The dipole moment μ_z of quintet VH from density matrices under an energy cap

VH has a bond of 1.69 Å, with z pointing from V to H. Ĥ is the Coulomb Hamiltonian of 6 electrons (18 more are frozen) in 7 orbitals: 6σ² 1δ¹ 7σ¹ 3π² of Hartree–Fock (ROHF) in def2-TZVP, and the 2 virtual combinations closest to the MINAO space. Its rounded integrals define a finite-basis problem, not the continuum one. Energies are in mEh, with totals counted from E(ROHF) = −943.431 Eh. The spin-averaged Fock levels are 6σ −377 (74% on H), 1δ −89/224, 7σ −88 (90% on V), 3π −79 (100% on V) and 8σ 280 (87% on V). Percentages are uncertified weights of orbitals on atoms and, below, of vectors in excitations i → a of the ROHF determinant (only the largest are listed).

ψ is the lowest of 35 ⁵A₂ states (in C₂v), and A is the dipole moment μ_z, Σqz over all charges q, about the centre of nuclear charge (in D). Operators are projected on these states. Enclose ⟨A⟩ in ψ by semidefinite programs over the 215 elements of the spin-averaged one- and two-electron density matrices, given the electron number N, the spin S and an upper bound U on the energy. Only the mean of S² is imposed, which is weaker than working in the state of largest S_z. Bounds are rounded outwards. Widths are taken from the printed bounds; other table entries, intermediate steps and diagnostics use unrounded values.

The one-electron matrix of A has the rounded eigenvalues −7.38, 0.34, 0.35, 0.36, 0.46 (×2), 4.07, and the frozen electrons add 6.15. Filling the unrounded ones from either end with 5 up spins and 1 down spin gives A₋ = −7.2 ≤ A ≤ A₊ = 16. Shell by shell, ROHF gives 6.148 (frozen electrons) − 2×6.578 (6σ) + 0.348 (1δ) + 3.384 (7σ) + 2×0.463 (3π) ≈ −2.35. Every state has ⟨O†O⟩ ≥ 0 for O ~ aa (D), a†a† (Q) and a†a (G), and ⟨O†O + OO†⟩ ≥ 0 for aaa (T1) and a†aa (T2). For O ~ a†a that keep its spin and spatial symmetry, the eigenstate ψ also obeys 6 Brillouin equations ⟨[Ĥ, O]⟩ = 0 (B) and, being the lowest, stability, ⟨[O†, [Ĥ, O]]⟩ ≥ 0 (St). So ⟨A⟩ lies between the extremes of A over all density matrices that pass these tests and have ⟨Ĥ⟩ ≤ U; no gap is needed. With U = −3.39, from full CI, verified dual solutions give these intervals, whose widths are in units of 0.193, the distance from ROHF's −2.349 to the uncertified true −2.156:
conditions | largest block | seconds | energy ≥ | ⟨A⟩ | width
D and occupations ≤ 2 | 13 | 0.096 | −1053 | [−7.3, 13.0] | 110
DQ | 13 | 0.12 | −167 | [−6.8, 7.1] | 72
DQG | 19 | 0.22 | −11.9 | [−3.3, −0.4] | 15
DQG + B | 19 | 0.22 | −11.9 | [−2.6, −0.9] | 8.8
DQG + T1 + T2 | 106 | 2.5 | −5.9 | [−2.8, −1.3] | 7.8
DQG + T1 + T2 + B | 106 | 2.6 | −5.9 | [−2.37, −1.75] | 3.2

B removes 41% of the DQG width. It cannot raise the energy bound, since the relaxed set is closed under orbital rotations. T1 and T2 take the distance from that bound to U from 8.51 to 2.51, for which a square-root law predicts a width of 2.9×√(2.51/8.51) ≈ 1.6; it is 1.5. Keeping occupations between 0 and 2, DQG + B gives [−4.6, 1.6] without D, [−2.8, 0.6] without Q and [−5.9, 6.7] without G.

On states of this N and S, with the squares O†O sorted by O's spin, the DQG certificates read, with rounded multipliers, A + 3.3 ⪰ 0.0709(U − Ĥ) + squares, whose mean in ψ includes 69% from singlet G, 12% from singlet Q and 11% from singlet D; and −0.4 − A ⪰ 0.102(U − Ĥ) + squares, whose mean in ψ includes 67% from singlet G, 14% from singlet D and 11% from triplet G. DQG's extreme one-electron density matrices (uncertified) differ most in:
element | of A | at the minimum | in ψ | at the maximum
6σ–8σ | 2.14 | −0.081 | 0.038 | 0.208
6σ–7σ | 1.7 | −0.065 | −0.001 | 0.105
7σ–8σ | 0.85 | −0.158 | −0.016 | −0.014
6σ | −6.58 | 1.977 | 1.991 | 1.900
The minimum has |⟨[Ĥ, O]⟩| = 110 for the rotation of 6σ into 8σ, and a violated doublet T2 condition, led by a†(3π) a(1δ) a(1δ). The maximum has |⟨[Ĥ, O]⟩| = 110 for the rotation of 6σ into 8σ, and a violated doublet T2 condition, led by a†(3π) a(1δ) a(1δ).

Looser caps give these intervals, beside the extremes over genuine states under the same cap:
cap U | all ⁵A₂ states (uncertified) | DQG | DQG + B | DQG + B + St
none | – | [−7.2, 16.0] | [−5.8, 15.6] | [−5.1, 9.2]
0 (ROHF) | [−2.9, −1.3] | [−3.5, −0.1] | [−2.8, −0.7] | [−2.8, −0.7]
−3.3 (CISD) | [−2.28, −2.03] | [−3.3, −0.4] | [−2.6, −0.9] | [−2.6, −0.9]
−3.39 (full CI) | [−2.177, −2.135] | [−3.3, −0.4] | [−2.6, −0.9] | [−2.6, −0.9]

With no cap, B and St leave 62% of DQG's interval, and B alone 92%. Every interval contains the ROHF value, −2.349, so the direction of the correlation shift is not decided. ⟨A⟩ is negative, as DQG is the first to prove, so that the H end is the negative one.